Temple's inequality for a Coulomb-plus-linear potential in three dimensions

A particle in three dimensions has H = −∇² + V with V = 9r + 1/r (ħ²/2m = 1). E₀ is its lowest energy. Enclose E₀ from the mean and variance of H in simple states, with a proved bound on the next level.

Bounds are rounded outwards (lower ones down, upper ones up), and energy variances are rounded up. Gaps and percentages come from the rounded numbers as printed.

The ground state has no node, so work among radial states. Here ∇²ψ = ψ″ + 2ψ′/r, with weight r².

Let E₁ be the next level in this sector. The Coulomb potential V₀ = −8/r has levels eₙ = −16/(n + 1)². Since
  r(V − V₀ − 18) = 9r² − 18r + 9 = 9(r − 1)² ≥ 0
min–max gives E₁ ≥ −4 + 18 = 14.

If E₁ ≥ ρ, then (H − E₀)(H − ρ) ≥ 0, so a state of mean energy η < ρ and variance σ² gives Temple's bounds η − σ²/(ρ − η) ≤ E₀ ≤ η. Take ρ = 14.

For ψ = φ = e^(−3r/2), (H + 9/4)ψ = (9r + 4/r)φ. Averaging over the normalized φ², ⟨rⁿ⁺¹⟩/⟨rⁿ⟩ = (n + 3)/3, so ⟨1/r²⟩ = 9/2, ⟨1/r⟩ = 3/2, ⟨r⟩ = 1 and ⟨r²⟩ = 4/3. Then
  (ψ, (H + 9/4)ψ) = ⟨9r + 4/r⟩ = 9 + 6 = 15
  ‖(H + 9/4)ψ‖² = ⟨81r² + 72 + 16/r²⟩ = 108 + 72 + 72 = 252
so η = −9/4 + 15 = 51/4 and σ² = 252 − 15² = 27. Thus E₀ ≥ 51/4 − 27/(14 − 51/4) = −177/20 = −8.85.

For ψ = (1 + 4r)φ with φ = e^(−5r/2), (H − 12)ψ = (36r² − 64r + 103/4 − 2/r)φ. Averaging over the normalized φ², ⟨rⁿ⁺¹⟩/⟨rⁿ⟩ = (n + 3)/5, so ⟨1/r²⟩ = 25/2, ⟨1/r⟩ = 5/2, ⟨r⟩ = 3/5, ⟨r²⟩ = 12/25, ⟨r³⟩ = 12/25 and ⟨r⁴⟩ = 72/125. Then
  ‖ψ‖² = ⟨16r² + 8r + 1⟩ = 192/25 + 24/5 + 1 = 337/25
  (ψ, (H − 12)ψ) = ⟨144r³ − 220r² + 39r + 71/4 − 2/r⟩ = 1728/25 − 528/5 + 117/5 + 71/4 − 5 = −33/100
  ‖(H − 12)ψ‖² = ⟨1296r⁴ − 4608r³ + 5950r² − 3440r + 14705/16 − 103/r + 4/r²⟩ = 93312/125 − 55296/25 + 2856 − 2064 + 14705/16 − 515/2 + 50 = 76437/2000
so η = 12 + (−33/100)/(337/25) = 16143/1348 and σ² = (76437/2000)/(337/25) − (33/1348)² < 2.84. Thus E₀ ≥ 16143/1348 − 2.84/(14 − 16143/1348) > 10.57.

So 10.57 ≤ E₀ ≤ 11.98, a gap of 24% of the zero-point energy (5.77). Numerically (uncertified) E₀ ≈ 11.765. On the same scale the lower bounds −8.85 and 10.57 miss it by 357% and 21%, and the upper bounds 12.75 and 11.98 by 17% and 3.7%. With the numerical E₁ ≈ 18.87 for ρ, the last state would give about 11.564 (uncertified).